A ring of 21 squares around 1/6 of a flux quantum

· A · · · · ·
· B C D E F ·
G H ○ ○ ○ I ·
J K L M N O P
· Q R S T U ·

A flux f = 1/6 threads the hole ○, and the lettered unit squares are field-free, with Neumann walls. Bound the lowest eigenvalue λ₁ of the continuum magnetic Laplacian.

Bounds, including those on the difference between two levels, are rounded outwards (lower ones down, upper ones up). Gaps and that difference come from the printed bounds.

For an upper bound, let ψ have constant modulus, and let its phase change only across the strips from the hole to the outside: C, D, E and I of length 1; GH, LR, MS and NT of length 2. They add like resistors, to Σ1/length = 6, so λ₁ ≤ (π/3)²/(21×6) ≤ 0.00871.

From below, split ψ into its means on the squares and a remainder, which costs at least π². That gives 1/λ₁ ≤ 1/a + 1/π², where a is the lowest level of the squares' graph Laplacian, with the phase π/3 on KL and QR. Less 0.0051, that matrix has these Gaussian pivots:

square | neighbours | diagonal | pivot
A | B | 0.9949 | 0.995
B | A C H | 2.9949 | 1.990
C | B D | 1.9949 | 1.492
D | C E | 1.9949 | 1.325
E | D F | 1.9949 | 1.240
F | E I | 1.9949 | 1.188
G | H J | 1.9949 | 1.995
H | B G K | 2.9949 | 1.649
I | F O | 1.9949 | 1.135
J | G K | 1.9949 | 1.339
K | H J L Q | 3.9949 | 2.099
L | K M R | 2.9949 | 2.519
M | L N S | 2.9949 | 2.598
N | M O T | 2.9949 | 2.610
O | I N P U | 3.9949 | 2.715
P | O | 0.9949 | 0.627
Q | K R | 1.9949 | 1.407
R | L Q S | 2.9949 | 1.456
S | M R T | 2.9949 | 1.442
T | N S U | 2.9949 | 1.373
U | O T | 1.9949 | 8.2×10⁻⁵

All 21 are positive, so a > 0.0051 and λ₁ ≥ 0.00509. On Crouzeix–Raviart triangles of diameter h:

h | edges | Liu's bound | linear Ritz | gap/Ritz | time
1 | 142 | 0.00552 | 0.00669 | 17% | 10 ms
1/2 | 536 | 0.00583 | 0.00631 | 7.6% | 30 ms
1/4 | 2080 | 0.00596 | 0.00616 | 3.2% | 50 ms
1/8 | 8192 | 0.006022 | 0.006097 | 1.2% | 0.3 s

Given Liu's bound on a higher level, Lehmann–Goerisch with quartic elements encloses two.

f | graph bound | given | λ₁ | λ₂ | strips' bound
1/16 | 0.000724 | λ₃ ≥ 0.267 | 0.0008601 to 0.0008602 | 0.1955 to 0.1956 | π²/8064 ≤ 0.00123
1/8 | 0.00287 | λ₃ ≥ 0.29 | 0.003425 to 0.003426 | 0.1766 to 0.1767 | π²/2016 ≤ 0.00490
1/6 | 0.00509 | λ₃ ≥ 0.307 | 0.006059 to 0.006060 | 0.1629 to 0.1630 | π²/1134 ≤ 0.00871
1/4 | 0.0111 | λ₃ ≥ 0.344 | 0.01340 to 0.01341 | 0.1363 to 0.1364 | π²/504 ≤ 0.0196
3/8 | 0.0236 | λ₃ ≥ 0.402 | 0.02830 to 0.02832 | 0.1021 to 0.1022 | π²/224 ≤ 0.0441
7/16 | 0.0295 | λ₃ ≥ 0.429 | 0.03551 to 0.03552 | 0.09000 to 0.09001 | 7π²/1152 ≤ 0.0600
1/2 | 0.0321 | λ₃ ≥ 0.445 | 0.03881 to 0.03882 | 0.08505 to 0.08506 | π²/126 ≤ 0.0784

At f = 1/2 they avoid crossing by 0.0462 to 0.0463, and the lower quartic state has these probabilities, in percent and uncertified:

  · 3.3   ·   ·   ·   ·   ·
  · 3.4 1.6 0.2 0.2 1.1   ·
5.8 5.1   ○   ○   ○ 2.8   ·
6.4 6.5 6.9 6.8 6.0 5.0 5.1
  · 7.1 7.2 7.0 6.5 6.0   ·